Weighted cluster bounds for the Hubbard model with exchange on the square lattice with flux π at n = 1/2

Spin-½ electrons move on an infinite two-dimensional lattice with sites A and B in each cell. Each cell's bonds, with the far end's cell offset in brackets, are of two types:
  α: A–B, B–A(1,0), with t = 1
  β: A–A(0,1), with t = 1; B–B(0,1), with t = −1
Each site has four bonds.

  H = Σ_bonds [−t T_ij + J S_i·S_j] + Σ_sites U d_i,

with T_ij = Σ_σ (c†_iσ c_jσ + h.c.), n_i = n_i↑ + n_i↓, d_i = n_i↑ n_i↓ and S_i the spin at i. Here J = −1 and U = 1. There are n = 1/2 electrons per site, or 1 per cell, and e is the ground-state energy per site. How well do clusters of 2 to 8 sites bound e from below?

Bounds are rounded outwards (lower ones down, upper ones up), and levels are rounded down unless marked “about”; a tiny safety margin can shift even round values. Unless stated otherwise, gaps and percentages come from the printed numbers.

Single bonds. Sharing each site's terms equally among its bonds writes H − μ Σ n_i, with μ = −3, as a sum of two-site operators h.
  α, 2 per cell: h = −T_12 − S_1·S_2 + 0.25(d_1 + d_2) + 0.75(n_1 + n_2). Its covalent and even ionic singlets form [[2.25, −2], [−2, 1.75]]. With N = 0 to 4 electrons the lowest levels are 0, −0.25, 2 − 0.25√65 ≥ −0.0156, 1.5 and 3.5.
  β, 2 per cell: the same h as α.
A cell has ⟨Σ n_i⟩ = 1, so e ≥ [2 × (−0.25) + 2 × (−0.25) − 3]/2 = −2.0000.

Upper bounds come from trial states. Uncorrelated sites, filled at random so as to minimize just the on-site terms, have energy 0. A Hartree–Fock state (local spins up to 0.18, a net spin of 0.18 per site) gives e ≤ −1.0730. Separate strips holding 7/8 of the bonds, in matrix-product states of bond dimension 50, give e ≤ −0.9766. A gap is the distance from a lower bound to −1.0730, relative to the energy 1.0730 gained over the uncorrelated sites.

Anderson's clusters. Averaging a ground state over the lattice's symmetries keeps its energy and gives equivalent terms equal means. All sites are equivalent. Symmetries may change signs of c, so within a type a hopping on a bond of opposite t counts with a minus sign. So if a cluster operator h has the same total coefficient, for each type of term, as one cell of H − μ Σ n_i, then 2e − μ = ⟨h⟩, which is at least the lowest level λ of h over all sectors of particle number and Sᶻ. Each bound has its own best μ, and a cluster's means refer to a mixture of the lowest states of h with the right density. The table gives the lower bound on e when each total is shared equally, and when the shares are optimized. Sites are named by position, so B10 is site B of cell (1,0).
row | sites | shape | bonds | largest sector | equal weights | optimized | gap | seconds
(a) | A00 B00 A01 | path | 1α 1β | 9 | −1.8792 | −1.7854 | 66% | <0.1
(b) | A00 B00 A01 B01 | 4-ring | 2α 2β | 36 | −1.4781 | −1.4781 | 38% | <0.1
(c) | A00 B00 B01 A10 | star | 2α 1β | 36 | −2.0670 | −1.7526 | 63% | <0.1
(d) | A00 B00 A01 B01 A02 | 4-ring, one dangling site | 2α 3β | 100 | −1.5401 | −1.3741 | 28% | 0.2
(e) | B00 A01 B01 B02 A11 | star | 2α 2β | 100 | −1.7497 | −1.5365 | 43% | 0.2
(f) | A00 B00 A01 B01 A02 B02 | two 4-rings | 3α 4β | 400 | −1.3758 | −1.3422 | 25% | 0.4
(g) | A00 B00 A01 B01 B02 A11 | 4-ring, two dangling sites | 3α 3β | 400 | −1.6294 | −1.3329 | 24% | 0.7
(h) | A00 B00 A01 B01 A02 B02 A11 | two 4-rings, one dangling site | 4α 4β | 1225 | −1.4609 | −1.2991 | 21% | 2
(i) | A00 B00 A01 B01 A02 B02 A10 A11 | three 4-rings | 5α 5β | 4900 | −1.3674 | −1.2769 | 19% | 27
(j) | B00 A01 B01 A02 B02 B03 A11 A12 | two 4-rings, two dangling sites | 4α 5β | 4900 | −1.5739 | −1.2922 | 20% | 5
With equal weights (c), (d), (e), (g), (h) and (j) each lose to some smaller cluster. Optimized, (f) with 6 sites beats every equal-weight row. At equal size, optimized (g) beats (f) despite having fewer bonds.

Number the sites as listed, from 1. Row (a) has bonds α 12, β 13. Its optimized weights, at μ = −2.68, round to
  h = −2 T_12 − 2 T_13 − 2 S_1·S_2 − 2 S_1·S_3 + 1.29 d_1 + 0.36 d_2 + 0.35 d_3 + 2.76 n_1 + 1.3 n_2 + 1.3 n_3.
With 0, 1, 2, … electrons the lowest levels are about 0.00, −0.891, −0.890, 0.50, 2.13, 6.80, 12.72. The proved minimum gives e ≥ [−0.8912 − 2.68]/2 = −1.7856. A separate certificate, not shown, has less rounded coefficients, and its own minimum over all particle numbers gives −1.7854.

Row (f) has bonds α 12 34 56, β 13 24 35 46. Its optimized weights, at μ = −1.78, round to
  h = −0.72(T_12 + T_56)/2 − 1.28 T_34 − (T_13 + T_35)/2 + (T_24 + T_46)/2 − 0.36(S_1·S_2 + S_5·S_6)/2 − 1.64 S_3·S_4 − (S_1·S_3 + S_3·S_5)/2 − (S_2·S_4 + S_4·S_6)/2 + 0.13(d_1 + d_5)/2 + 0.13(d_2 + d_6)/2 + 0.87 d_3 + 0.87 d_4 + 0.84(n_1 + n_5)/2 + 0.84(n_2 + n_6)/2 + 0.94 n_3 + 0.94 n_4.
The levels are about 0.00, −0.68, −0.902, −0.905, −0.903, −0.80, −0.65, 0.11, 0.93, 2.12, 3.56, 5.87, 9.12. The proved minimum gives e ≥ [−0.9050 − 1.78]/2 = −1.3425. A separate certificate with less rounded coefficients gives −1.3422.

Row (g) has bonds α 12 34 46, β 13 24 45. Its optimized weights, at μ = −2.02, round to
  h = −0.61 T_12 − 0.99 T_34 − 0.4 T_46 − 0.61 T_13 + 0.99 T_24 + 0.4 T_45 + 0.17 S_1·S_2 − 0.96 S_3·S_4 − 1.21 S_4·S_6 + 0.17 S_1·S_3 − 0.96 S_2·S_4 − 1.21 S_4·S_5 + 0.08 d_1 + 0.25 d_2 + 0.25 d_3 + 1.7 d_4 − 0.14 d_5 − 0.14 d_6 + 0.83 n_1 + 0.89 n_2 + 0.89 n_3 + 1.15 n_4 + 0.14 n_5 + 0.14 n_6.
The levels are about 0.00, −0.599, −0.649, −0.648, −0.645, −0.627, −0.51, −0.39, 0.07, 1.95, 3.83, 6.38, 10.08. The proved minimum gives e ≥ [−0.6490 − 2.02]/2 = −1.3345. A separate certificate with less rounded coefficients gives −1.3329.

Row (j) has bonds α 23 37 45 58, β 13 24 35 56 78. In its certificate, at μ = −1.98, h is the sum over rows of the coefficient times the average of the operators.
operators | equal share | mean at equal shares (uncertified) | optimized coefficient, rounded
T_ij on β bonds, total −2:
  −T_13, −T_56 | 2/5 | 0.87 | −0.34
  T_24, T_78 | 2/5 | 0.52 | −0.76
  −T_35 | 1/5 | 0.85 | −0.9
d_i, total 2:
  d_1, d_6 | 1/4 | 0.01 | −0.03
  d_2, d_4, d_7, d_8 | 1/2 | 0.04 | 0.62
  d_3, d_5 | 1/4 | 0.22 | 1.41
S_i·S_j on β bonds, total −2:
  S_1·S_3, S_5·S_6 | 2/5 | −0.07 | −1.23
  S_2·S_4, S_7·S_8 | 2/5 | −0.003 | −0.22
  S_3·S_5 | 1/5 | −0.06 | −0.55
n_i, total 3.96:
  n_1, n_6 | 1/4 | 0.21 | 0.06
  n_2, n_4, n_7, n_8 | 1/2 | 0.44 | 1.86
  n_3, n_5 | 1/4 | 0.91 | 2.04
The terms that leave no choice add −2(T_23 + T_37 + T_45 + T_58)/4 − 2(S_2·S_3 + S_3·S_7 + S_4·S_5 + S_5·S_8)/4.
The levels are about 0.00, −0.37, −0.573, −0.603, −0.605, −0.605, −0.591, −0.52, −0.41, −0.18, 0.02, 0.92, 1.89, 3.24, 4.75, 7.09, 9.92. The proved minimum gives e ≥ [−0.6049 − 1.98]/2 ≥ −1.2925. A separate certificate with less rounded coefficients gives −1.2922. Equal weights let ⟨n_3⟩ exceed ⟨n_1⟩ by 0.70, and the optimum brings both to about 0.50.

Reweighting (j) gains 0.2817, or 56% of its gap at equal weights. By the unrounded bounds of separate runs, reweighting only n_i gives 59% of that gain, only d_i gives 49%, only T_ij gives 16% and only S_i·S_j gives 10%. Reweighting all but n_i gives 60%, all but d_i gives 97%, all but T_ij gives 73% and all but S_i·S_j gives 99%.

The gap 0.2192 of (j) splits among the terms of H by the difference of their uncertified means (each T as on the first bond of its type):
term | coefficient per site | mean in the bound | in the best trial state | part of the gap
T_ij on α bonds | −1 | 0.7160 | 0.5415 | 0.175
T_ij on β bonds | −1 | 0.6855 | 0.5416 | 0.144
d_i | 1 | 0.0459 | 0.0294 | −0.017
S_i·S_j on α bonds | −1 | −0.0404 | 0.0097 | −0.050
S_i·S_j on β bonds | −1 | −0.0230 | 0.0097 | −0.033

Result: −1.2769 ≤ e ≤ −1.0730, a gap of 19%. The lower bound comes from row (i), by a separate certificate that is not shown.